Which solvable potential comes closest to a Coulomb potential with a Gaussian core?

In the continuum in three dimensions, H = −½∇² + V(r) in atomic units, with V(r) = −1/r + 0.5e^(−r²). With n radial nodes, bound the levels (n = 0, ℓ = 1), (n = 1, ℓ = 0), (n = 0, ℓ = 2) and (n = 2, ℓ = 0) by pointwise comparison with solvable potentials. Errors, in brackets, are relative to the binding energy.

Bounds are rounded outwards (lower ones down, upper ones up). Errors and the gap come from the printed numbers.

Let U be V plus the centrifugal term. If U − W ≥ c everywhere, min–max puts each level above c plus W's level, and U − W ≤ c puts it below. Each c is proved in interval arithmetic, for rounded parameters. Only some of the forms tried are listed. On each side the last is the best, leaving aside any that barely improves on a simpler one. Errors are measured from the middle of the node count's interval.

For n = 0, ℓ = 1, U = −1/r + 0.5e^(−r²) + 1/r², and a validated node count gives −0.12202 < E < −0.12201.
- The Coulomb form, W = ½[s(s − 1)/r² − b/r], has the level ½[−b²/(2n + 2s)²]. With s = 2 and b = 2: W = 1/r² − 1/r and U − W ≥ 0, tightest at r = ∞. Adding ½[−(2/4)²] ≈ −0.12500 gives E ≥ −0.1250 (2.4%).
- From below, the search found no gain from moving s away from 2 in the Coulomb form.
- The oscillator form, W = ½[s(s − 1)/r² + b²r²], has the level ½[b(4n + 2s + 1)]. With s = 2 and b = 0.066: W = 1/r² + 0.002178r² and U − W ≤ −0.2449, tightest at r ≈ 6.1. Adding ½[0.066·5] ≈ 0.1650 gives E ≤ −0.079 (35%).
- Kratzer, with s = 2.19 and b = 2.25: W = 1.30305/r² − 1.125/r and U − W ≤ 0.01289, tightest at r ≈ 1.1 and 4.8. Adding ½[−(2.25/4.38)²] ≈ −0.13194 gives E ≤ −0.1190 (2.5%).
- From above, the search found no gain from moving s away from 2 in the oscillator form.
The gap is 4.9%. This is how far the two best curves lie from U:
r | 1.6 | 2.9 | 4.8 | 7.5 | 11
probability inside r | 2% | 15% | 49% | 85% | 98%
Coulomb, below | 0.03865 | 0.00011 | 5×10⁻¹¹ | under 10⁻¹² | under 10⁻¹²
Kratzer, above | 0.01449 | 0.00571 | 2×10⁻⁶ | 0.00161 | 0.00403

For n = 1, ℓ = 0, U = −1/r + 0.5e^(−r²), and a validated node count gives −0.11154 < E < −0.11153.
- Coulomb, with s = 1 and b = 2: W = −1/r and U − W ≥ 0, tightest at r = ∞. Adding ½[−(2/4)²] ≈ −0.1250 gives E ≥ −0.125 (12%).
- Coulomb, with s = 1 and b = 1.57: W = −0.785/r and U − W ≤ 0, tightest at r ≈ 0.71 and ∞. Adding ½[−(1.57/4)²] ≈ −0.0770 gives E ≤ −0.077 (31%).
- Kratzer, with s = 1.34 and b = 2.09: W = 0.2278/r² − 1.045/r and U − W ≤ 0.0023, tightest at r ≈ 1.1 and 10. Adding ½[−(2.09/4.68)²] ≈ −0.0997 gives E ≤ −0.097 (13%).
- The trigonometric Rosen–Morse form, W = ½[s(s − 1)α²/sin²(αr) − bα cot(αr)], has the level ½[−b²/(2n + 2s)² + α²(n + s)²] inside a wall at π/α. With α = 0.12, s = 1 and b = 1.48: W = −0.0888 cot(0.12r) and U − W ≤ −0.0628, tightest at r ≈ 7.8. Adding ½[0.24² − (1.48/4)²] ≈ −0.03965 gives E ≤ −0.1024 (8.2%).

For n = 0, ℓ = 2, U = −1/r + 0.5e^(−r²) + 3/r², and a validated node count gives −0.0555350 < E < −0.0555349.
- Coulomb, with s = 3 and b = 2: W = 3/r² − 1/r and U − W ≥ 0, tightest at r = ∞. Adding ½[−(2/6)²] ≈ −0.0555556 gives E ≥ −0.055556 (0.038%).
- Oscillator, with s = 3 and b = 0.0228: W = 3/r² + 0.00025992r² and U − W ≤ −0.1206, tightest at r ≈ 12. Adding ½[0.0228·7] ≈ 0.07980 gives E ≤ −0.0408 (27%).
- Kratzer, with s = 3.09 and b = 2.09: W = 3.22905/r² − 1.045/r and U − W ≤ 0.002211, tightest at r ≈ 10. Adding ½[−(2.09/6.18)²] ≈ −0.057185 gives E ≤ −0.05497 (1.0%).

For n = 2, ℓ = 0, U = −1/r + 0.5e^(−r²), and a validated node count gives −0.05160 < E < −0.05159.
- Coulomb, with s = 1 and b = 2: W = −1/r and U − W ≥ 0, tightest at r = ∞. Adding ½[−(2/6)²] ≈ −0.05556 gives E ≥ −0.0556 (7.8%).
- Coulomb, with s = 1 and b = 1.57: W = −0.785/r and U − W ≤ 0, tightest at r ≈ 0.71 and ∞. Adding ½[−(1.57/6)²] ≈ −0.03423 gives E ≤ −0.0342 (34%).
- Kratzer, with s = 1.32 and b = 2.05: W = 0.2112/r² − 1.025/r and U − W ≤ 0.00074, tightest at r ≈ 17. Adding ½[−(2.05/6.64)²] ≈ −0.04766 gives E ≤ −0.0469 (9.1%).

By these comparisons, the step from (n = 0, ℓ = 1) up to (n = 1, ℓ = 0) is between −0.006 and 0.023, which leaves their order open.